Staging in an intercalation compound, with V₂, V₃, V₄, V₅, W and μ

Each gallery of an infinite layered host is empty or full, n = 0 or 1, and full galleries must be at least 2 apart. The energy is the sum over i of w = V₂nᵢ₋₂nᵢ + V₃nᵢ₋₃nᵢ + V₄nᵢ₋₄nᵢ + V₅nᵢ₋₅nᵢ + Wnᵢ₋₄nᵢ₋₂nᵢ − μnᵢ. Bound the least energy per gallery, E₀, over all sequences, for (V₂, V₃, V₄, V₅, W, μ) = (−2, 1, 2, 2, 2, 3), (2, 1, −3, −3, 1, 1) and (1, 2, 1, −2, −1, 1).

A sequence is a walk v → v′ on 13 states, the last five symbols, and w(x) is the cost of appending x, with × if that is forbidden. For any function u, u(v′) − u(v) telescopes, so E₀ ≥ min [w + u(v′) − u(v)] over all steps. Any cycle's mean cost is an upper bound, and the best u reaches the minimum mean cycle.

For (−2, 1, 2, 2, 2, 3), no step is cheaper than appending 1 to 00010, so E₀ ≥ −2 − 3 = −5. Howard's policy iteration chooses one step p from each state, at first the cheapest. It keeps the best cycle, reroutes the states that miss it, and solves u(v) = w − (cycle mean) + u(v′) along p. The next round takes the steps of least w + u(v′). The table gives each round's p, after rerouting, and its u.

v | w(0) | w(1) | p₁ | u₁ | p₂ | u₂ | p₃ | u₃
00000 | 0 | −3 | 1 | −6 | 1 | −1 | 1 | −1
00001 | 0 | × | 0 | −7/2 | 0 | 1 | 0 | 1
00010 | 0 | −5 | 1 | −4 | 1 | 0 | 1 | 0
00100 | 0 | −2 | 1 | −3 | 0 | 2 | 0 | 2
00101 | 0 | × | 0 | 1/2 | 0 | 4 | 0 | 4
01000 | 0 | −1 | 1 | −4 | 1 | 1 | 1 | 1
01001 | 0 | × | 0 | −3/2 | 0 | 4 | 0 | 3
01010 | 0 | −1 | 1 | 0 | 0 | 3 | 0 | 3
10000 | 0 | −1 | 1 | −4 | 0 | 0 | 0 | 0
10001 | 0 | × | 0 | −7/2 | 0 | 1 | 0 | 1
10010 | 0 | −3 | 1 | −2 | 0 | 3 | 1 | 2
10100 | 0 | 0 | 0 | −7/2 | 0 | 2 | 0 | 2
10101 | 0 | × | 0 | 1/2 | 0 | 4 | 0 | 4

Gaps are relative to the full range of the energy per gallery, from the minimum to the maximum mean cycle, 1.
Round 1: repeating (10) gives E₀ ≤ −1/2. The worst step, 01010 → 10100, gives E₀ ≥ −7/2, a gap of 300%.
Round 2: repeating (100010) gives E₀ ≤ −1. The worst step, 10010 → 00101, gives E₀ ≥ −3 + 4 − 3 = −2, a gap of 100%.
Round 3: repeating (100010) gives E₀ ≤ −1. Take u = u₃. Then no excess Δ = w + u(v′) − u(v) + 1 is negative:

v | u | Δ(0) | Δ(1)
00000 | −1 | 1 | 0
00001 | 1 | 0 | ×
00010 | 0 | 3 | 0
00100 | 2 | 0 | 0
00101 | 4 | 0 | ×
01000 | 1 | 0 | 0
01001 | 3 | 0 | ×
01010 | 3 | 0 | 1
10000 | 0 | 0 | 1
10001 | 1 | 0 | ×
10010 | 2 | 1 | 0
10100 | 2 | 0 | 2
10101 | 4 | 0 | ×

Δ vanishes along 00101 → 01010 → 10100 → 01000 → 10001 → 00010 → 00101, which repeats (000101), with spacings 4 and 2, so E₀ = (V₂ + V₄ − 2μ)/6 = −1. Other cycles, such as (00000101), have no excess either. In all, 10 steps on 9 states lie on such cycles. The largest eigenvalue of their adjacency matrix is the root 1.1049 of x⁸ − x² − 1, whose logarithm, 0.100, is the residual entropy per gallery. Now vary μ alone. As E₀ is concave, certificates at the crossings and limits (not shown) prove the whole table.

a ground state | E₀ | range
(0) | 0 | μ ≤ −1
(00000101) | (−1 − μ)/4 | −1 ≤ μ ≤ 3
(000101) | −μ/3 | 3 ≤ μ ≤ 6
(01) | (2 − μ)/2 | μ ≥ 6

For (2, 1, −3, −3, 1, 1), no step is cheaper than appending 1 to 01000, so E₀ ≥ −3 − 1 = −4.

v | w(0) | w(1) | p₁ | u₁
00000 | 0 | −1 | 1 | 1
00001 | 0 | × | 0 | 1
00010 | 0 | 1 | 0 | 0
00100 | 0 | 0 | 0 | −1
00101 | 0 | × | 0 | 1
01000 | 0 | −4 | 1 | −2
01001 | 0 | × | 0 | 1
01010 | 0 | −1 | 0 | 0
10000 | 0 | −4 | 1 | −2
10001 | 0 | × | 0 | 1
10010 | 0 | −2 | 1 | 0
10100 | 0 | −3 | 0 | −1
10101 | 0 | × | 0 | 1

Round 1: repeating (0010) gives E₀ ≤ −1. Take u = u₁. Then no excess Δ = w + u(v′) − u(v) + 1 is negative:

v | u | Δ(0) | Δ(1)
00000 | 1 | 1 | 0
00001 | 1 | 0 | ×
00010 | 0 | 0 | 3
00100 | −1 | 0 | 3
00101 | 1 | 0 | ×
01000 | −2 | 1 | 0
01001 | 1 | 0 | ×
01010 | 0 | 0 | 1
10000 | −2 | 4 | 0
10001 | 1 | 0 | ×
10010 | 0 | 0 | 0
10100 | −1 | 0 | 0
10101 | 1 | 0 | ×

Δ vanishes along 10001 → 00010 → 00100 → 01000 → 10001, which repeats (0001), which is stage 4, so E₀ = (V₄ − μ)/4 = −1. The only other such cycle, (00101), shares no state with it, so there is no residual entropy. Now vary μ alone.

a ground state | E₀ | range
(0) | 0 | μ ≤ −3
(0001) | (−3 − μ)/4 | −3 ≤ μ ≤ 1
(00101) | (−3 − 2μ)/5 | 1 ≤ μ ≤ 6
(01) | −μ/2 | μ ≥ 6

For (1, 2, 1, −2, −1, 1), no step is cheaper than appending 1 to 10000, so E₀ ≥ −2 − 1 = −3.

v | w(0) | w(1) | p₁ | u₁
00000 | 0 | −1 | 1 | −2/5
00001 | 0 | × | 0 | 0
00010 | 0 | 0 | 0 | −3/5
00100 | 0 | 1 | 0 | −6/5
00101 | 0 | × | 0 | 0
01000 | 0 | 0 | 0 | −9/5
01001 | 0 | × | 0 | −4/5
01010 | 0 | 0 | 0 | −3/5
10000 | 0 | −3 | 1 | −12/5
10001 | 0 | × | 0 | 0
10010 | 0 | −2 | 1 | −7/5
10100 | 0 | −1 | 0 | −6/5
10101 | 0 | × | 0 | 0

Round 1: repeating (00001) gives E₀ ≤ −3/5. Take u = u₁. Then no excess Δ = w + u(v′) − u(v) + 3/5 is negative:

v | u | Δ(0) | Δ(1)
00000 | −2/5 | 3/5 | 0
00001 | 0 | 0 | ×
00010 | −3/5 | 0 | 6/5
00100 | −6/5 | 0 | 2
00101 | 0 | 0 | ×
01000 | −9/5 | 0 | 12/5
01001 | −4/5 | 0 | ×
01010 | −3/5 | 0 | 6/5
10000 | −12/5 | 13/5 | 0
10001 | 0 | 0 | ×
10010 | −7/5 | 4/5 | 0
10100 | −6/5 | 0 | 0
10101 | 0 | 0 | ×

Δ vanishes along 00001 → 00010 → 00100 → 01000 → 10000 → 00001, which repeats (00001), which is stage 5, so E₀ = (V₅ − μ)/5 = −3/5. The only other such cycle, (00101), shares no state with it, so there is no residual entropy. Now vary μ alone.

a ground state | E₀ | range
(0) | 0 | μ ≤ −2
(00001) | (−2 − μ)/5 | −2 ≤ μ ≤ 1
(00101) | (−1 − 2μ)/5 | 1 ≤ μ ≤ 7
(01) | (1 − μ)/2 | μ ≥ 7